A band-filling lower bound for the Kondo lattice model on the cubic lattice of columnar dimers at n = 1

Spin-½ electrons move on an infinite three-dimensional lattice with sites A and B in each cell. Each site i also has a localized spin ½, labelled i′. Each cell's bonds, with the far end's cell offset in brackets, are of three types:
  α (dimers): A–B, with t = 1
  β (between dimers): B–A(1,0,0), with t = 0.8
  γ (between dimers): A–A(0,1,0), B–B(0,1,0), A–A(0,0,1), B–B(0,0,1), with t = 0.8
Each site has six bonds.

  H = −Σ_bonds t T_ij + Σ_sites J_K S_i·S_i′,

with T_ij = Σ_σ (c†_iσ c_jσ + h.c.), n_i = n_i↑ + n_i↓ and S_i the spin at i. Here J_K = 6. There is n = 1 electron per site, and e is the ground-state energy per site. How well does Pauli's principle for composite fermions bound e?

Bounds are rounded outwards (lower ones down, upper ones up). Gaps and percentages come from the printed numbers.

All sites are equivalent, so a ground state averaged over lattice symmetries and spin rotations has ⟨n_iσ⟩ = 1/2. Let F_i = (S_i′·σ)c_i, with σ the Pauli matrices, and y = S_i·S_i′. Summed over spin, c†F = 2y and F†F = (3/4)n_i − 2y. The mean anticommutators are 1 for c and 3/4 − 2⟨y⟩ for F, with no cross term, and ⟨y⟩ ≥ −3/4 makes the latter at most 9/4. For any μ and λ, H − (μ − 3λ/4)N is a quadratic form in (c, F), and each level ε of the hopping matrix gives it the block [[ε − μ, 1.5 + λ/2], [1.5 + λ/2, λ]]. Since 0 ≤ A†A ≤ {A, A†} for any sum A of these operators, the matching block of occupations lies between 0 and diag(1, 9/4). Its least energy f is the sum of the negative eigenvalues of that diagonal matrix times the form's block. They solve E² − τE + D = 0, with τ the product's trace and D its determinant. With both spins,
  e ≥ μ − 0.75λ + 2 avg f(ε),
where avg is the mean over the levels.

At wave vector k the levels solve ε² + (3.2 cos k₂ + 3.2 cos k₃)ε + 0.92 − 1.6 cos k₁ + 1.28 cos 2k₂ + 2.56 cos(k₂ + k₃) + 2.56 cos(k₂ − k₃) + 1.28 cos 2k₃ = 0. Let w sum the products of t over the walks of j steps from A to each site. By j:
    1: 1 on B; 0.8 on B(−1,0,0), A(0,−1,0), A(0,0,−1), A(0,0,1), A(0,1,0). Σw² = 4.2.
    2: 4.2 on A; 1.6 on B(0,−1,0), B(0,0,−1), B(0,0,1), B(0,1,0); 1.28 on B(−1,−1,0), B(−1,0,−1), B(−1,0,1), B(−1,1,0), A(0,−1,−1), A(0,−1,1), A(0,1,−1), A(0,1,1); 0.8 on A(−1,0,0), A(1,0,0); 0.64 on A(0,−2,0), A(0,0,−2), A(0,0,2), A(0,2,0). Σw² = 43.9056.
    3: 9.96 on B; 8.544 on 4 sites; 8.256 on B(−1,0,0); 3.84 on 4 sites; 3.072 on 4 sites; 1.92 on 12 sites; 1.536 on 12 sites; 0.8 on B(1,0,0); 0.64 on B(−2,0,0); 0.512 on 4 sites. Σw² ≈ 630.74.
    4: 43.9056 on A; 25.728 on 4 sites; 22.4256 on 4 sites; 21.504 on 4 sites; 14.912 on A(−1,0,0), A(1,0,0); 12.8512 on 4 sites; 6.144 on 16 sites; 4.9152 on 8 sites; 3.072 on 8 sites; 2.56 on 4 sites; 2.4576 on 4 sites; 2.048 on 8 sites; 1.6384 on 12 sites; 0.64 on A(−2,0,0), A(2,0,0); 0.4096 on 4 sites. Σw² ≈ 10532.
The moment M_j = avg ε^j is (−1)^j w at the start, and M_2j = Σw². So M_2 = 4.2, M_4 = 43.9056, M_6 ≈ 630.74 and M_8 ≈ 10532, and odd ones vanish. Numbers marked ≈ are rounded from exact fractions, which the later steps use.

A site's |t| add up to 5, so x = ε/5 lies in [−1, 1], and any polynomial p(x) ≤ f there gives a bound. It suffices that p ≤ 0, p ≤ τ and p² − τp + D ≥ 0, which exact root isolation confirms. The mean of x^j is M_j/5^j, shown rounded where it is long.
  μ = −1.3, λ = 0.6: τ = ε + 2.65, D = 1.35ε − 5.535, p = −1.146x² + 2.521x − 1.376, and −1.75 + 2(−1.376 − 1.146 × 0.168) gives e ≥ −4.8871.
  μ = −1.1, λ = 0.5: τ = ε + 2.225, D = 1.125ε − 5.653125, p = 0.173x⁴ − 0.003x³ − 1.172x² + 2.512x − 1.514, and −1.475 + 2(−1.514 − 1.172 × 0.168 + 0.173 × 0.070249) gives e ≥ −4.8725.
For the last, with each entry rounded from its exact value:
ε | τ | D | roots | f | p
−5 | −2.775 | −11.278 | −5.021, 2.246 | −5.021 | −5.022
−3.75 | −1.525 | −9.872 | −3.996, 2.471 | −3.996 | −4.001
−2.5 | −0.275 | −8.466 | −3.050, 2.775 | −3.050 | −3.052
−1.25 | 0.975 | −7.059 | −2.214, 3.189 | −2.214 | −2.215
0 | 2.225 | −5.653 | −1.513, 3.738 | −1.513 | −1.514
1.25 | 3.475 | −4.247 | −0.958, 4.433 | −0.958 | −0.959
2.5 | 4.725 | −2.841 | −0.540, 5.265 | −0.540 | −0.541
3.75 | 5.975 | −1.434 | −0.231, 6.206 | −0.231 | −0.236
5 | 7.225 | −0.028 | −0.004, 7.229 | −0.004 | −0.004

Upper bounds come from trial states. Uncorrelated sites, filled at random so as to minimize just the on-site terms, have energy −4.5. A Fermi sea among frozen local spins (hardly any net spin) gives e ≤ −2.3812. Separate rods holding 13/24 of the bonds, in matrix-product states of bond dimension 120, give e ≤ −4.6356. A gap is the distance from a lower bound to −4.6356, relative to the energy −4.5 + 4.6356 = 0.1356 gained over the uncorrelated sites.

Higher degrees use longer walks:
highest degree allowed | μ | λ | lower bound | gap | seconds
2 | −1.3 | 0.6 | −4.8871 | 185% | 0.2
4 | −1.1 | 0.5 | −4.8725 | 175% | 0.2
6 | −1.3 | 0.6 | −4.8700 | 173% | 0.2
8 | −1.29 | 0.6 | −4.8650 | 169% | 0.3
12 | −1.31 | 0.61 | −4.8645 | 169% | 0.4
16 | −1.29 | 0.6 | −4.8641 | 169% | 0.4
24 | −1.31 | 0.61 | −4.8637 | 168% | 0.9

Bounding the two parts of H separately gives −1.6955 for the free band (at degree 24) and −4.5 for the on-site term, or −6.1955 together, a gap of 1150%. The table's last row closes 85% of that. With λ = 0, which leaves out the identity for F†F, degree 24 gives −4.9210 in place of −4.8637.

Anderson's bound instead spreads one cell of H over equivalent terms of an operator h on the sites A000 B000 B001 A100, numbered from 1, and takes its lowest level over all particle numbers. Sites are named by position, so B100 is site B of cell (1,0,0). The best weights round to
  h = −T_12 − 0.8 T_24 − 3.2 T_23 + 11.38 S_2·S_2′ + 0.62 S_3·S_3′.
With 0, 1, 2, … electrons the lowest levels are about 0.00, −9.75, −10.490, −10.494, −10.494, −10.494, −10.490, −9.75, 0.00. The proved minimum gives e ≥ −10.4944/2 = −5.2472.
Below, J_K varies, and new upper bounds are from mean-field states or uncorrelated sites.
J_K | separate parts | degree 24 | cluster | upper bound
1.5 | −2.8205 | −2.1068 | −3.5237 | −1.7527
3 | −3.9455 | −2.9051 | −3.8251 | −2.2500
6 | −6.1955 | −4.8637 | −5.2472 | −4.6356
12 | −10.6955 | −9.1778 | −9.3424 | −9.0000
24 | −19.6955 | −18.0844 | −18.1666 | −18.0000
The cluster never beats the degree-24 bound here.

Result: −4.8637 ≤ e ≤ −4.6356, a gap of 168%. The lower bound comes from band filling at degree 24, by a separate certificate that is not shown.